Is BrHgI linear or bent?

Let ρ be the departure of the Br–Hg–I angle of BrHgI from 180°, in radians, and model the bend as motion in a whole plane with radius ρ. In cm⁻¹,

H = −0.108∇² + V, V = 8563ρ² − 1610ρ⁴ + 567ρ⁶.

V was fitted to MP2/def2-TZVPP energies along a relaxed scan to ρ = 0.8 (rms error 2 cm⁻¹), and K = 0.108 comes from the mass-weighted length of that path's inner part; the rounded numbers define H. Its levels E(n, ℓ) have n radial nodes and angular momentum ℓ. Bound γ = 1 − 4[E(0,1) − E(0,0)]/[E(1,0) − E(0,0)], which is −1 for a harmonic linear molecule and +1 for a rigidly bent one. All claims are about this model, not about experiment.

Bounds, including derived ones, are rounded outwards (lower ones down, upper ones up). Slacks come from the printed numbers.

V is lowest at 180°, with harmonic quantum 2√(0.108·8563) = 60.82. Put t = ρ². The uncertainty relation in sector ℓ is ⟨−∇²⟩⟨t⟩ ≥ (ℓ + 1)², so a line under V(t) gives a bound. V exceeds its tangent at t = b by (−1610 + 1134b + 567t)(t − b)², which is nonnegative only for b ≥ 1.41. For ℓ = 0, b = 1.4198 gives −0.11 + 2√(0.108·7420.1743), so E(0,0) ≥ 56.5. For ℓ = 1, b = 1.4198 gives −0.11 + 4√(0.108·7420.1743), so E(0,1) ≥ 113.1. For ℓ = 2, b = 1.4198 gives −0.11 + 6√(0.108·7420.1743), so E(0,2) ≥ 169.

From above, the radial function ρ^p exp(−kt) has ⟨tʲ⟩ = (p + 1)…(p + j)/(2k)ʲ and kinetic energy 2Kk(1 + ℓ²/p), or 2Kk at ℓ = 0. For ℓ = 0, p = 0 and k = 141 give kinetic energy 30.45600 and ⟨V⟩ = 30.36525 − 0.04049 + 0.00015, so E(0,0) ≤ 60.7810. For ℓ = 1, p = 1 and k = 141 give kinetic energy 60.91200 and ⟨V⟩ = 60.73050 − 0.12147 + 0.00061, so E(0,1) ≤ 121.5217. For ℓ = 2, p = 2 and k = 140 give kinetic energy 90.72000 and ⟨V⟩ = 91.74643 − 0.24643 + 0.00155, so E(0,2) ≤ 182.2216.

Barta's bound, the least local energy Hψ/ψ of a nodeless radial function, can follow the shape of V. The function exp(−111.956t)(1 + 0.479t)^(−60) has local energy

(60.7807 + 57.7362t + 85.49t² − 253.043t³ + 173.786t⁴ + 130.093t⁵)/(1 + 0.479t)²,

which dips to 60.77982 at t = 0.0035 and 61.27762 at t = 0.45. The table gives its minimum, checked by Sturm's theorem, and each bound's slack, which is its distance to the opposite bound in the last row of the final table, relative to the zero-point energy 60.78.

ℓ | Barta's function | bound | slack | slack of the tangent | slack from above
0 | exp(−111.956t)(1 + 0.479t)^(−60) | 60.7798 | 0.0014% | 7.0% | 0.00056%
1 | ρ exp(−122.72t)(1 + 0.997t)^(−18) | 121.507 | 0.023% | 14% | 0.0014%
2 | ρ² exp(−126.37t)(1 + 1.64t)^(−8.7) | 182.172 | 0.080% | 22% | 0.0015%

E(1,0) has a node, so Barta's bound does not reach it. Write V = −204.75 + 7560.25ρ² + (91 + 567ρ²)(ρ² − 1.5)², and replace the square of R = ρ² − 1.5 by RPR ≤ R², where P projects on N states of the oscillator in front (and likewise for ρR, with ρ times those states), as Bazley and Fox do. That lowers every level and leaves a finite matrix. With Ritz values from above, in N + 2 states:

N | E(0,0) | E(0,1) | E(0,2) | E(1,0) | γ | time
1 | [−29, 61] | [28, 122] | [85, 183] | [61, 183] | no bound | 10 ms
2 | [60.7778, 60.7807] | [121.5114, 121.5209] | [182.198, 182.221] | [89, 183] | [−7.7, −0.9] | 10 ms
3 | [60.780659, 60.780661] | [121.52086, 121.52088] | [182.22069, 182.22072] | [182.154, 182.181] | [−1.00177, −1.00131] | 10 ms
4 | [60.780660, 60.780661] | [121.52087, 121.52088] | [182.22071, 182.22072] | [182.18035, 182.18038] | [−1.00134, −1.00132] | 20 ms

So in this model BrHgI is close to the linear limit. E(1,0) − E(0,2), which is zero for an oscillator, lies in [−0.040370, −0.040330].

Gaps and ratios use the printed bounds unless stated. Intermediate decimals and uncertified values are each rounded from full precision. The verdict uses the row N = 4.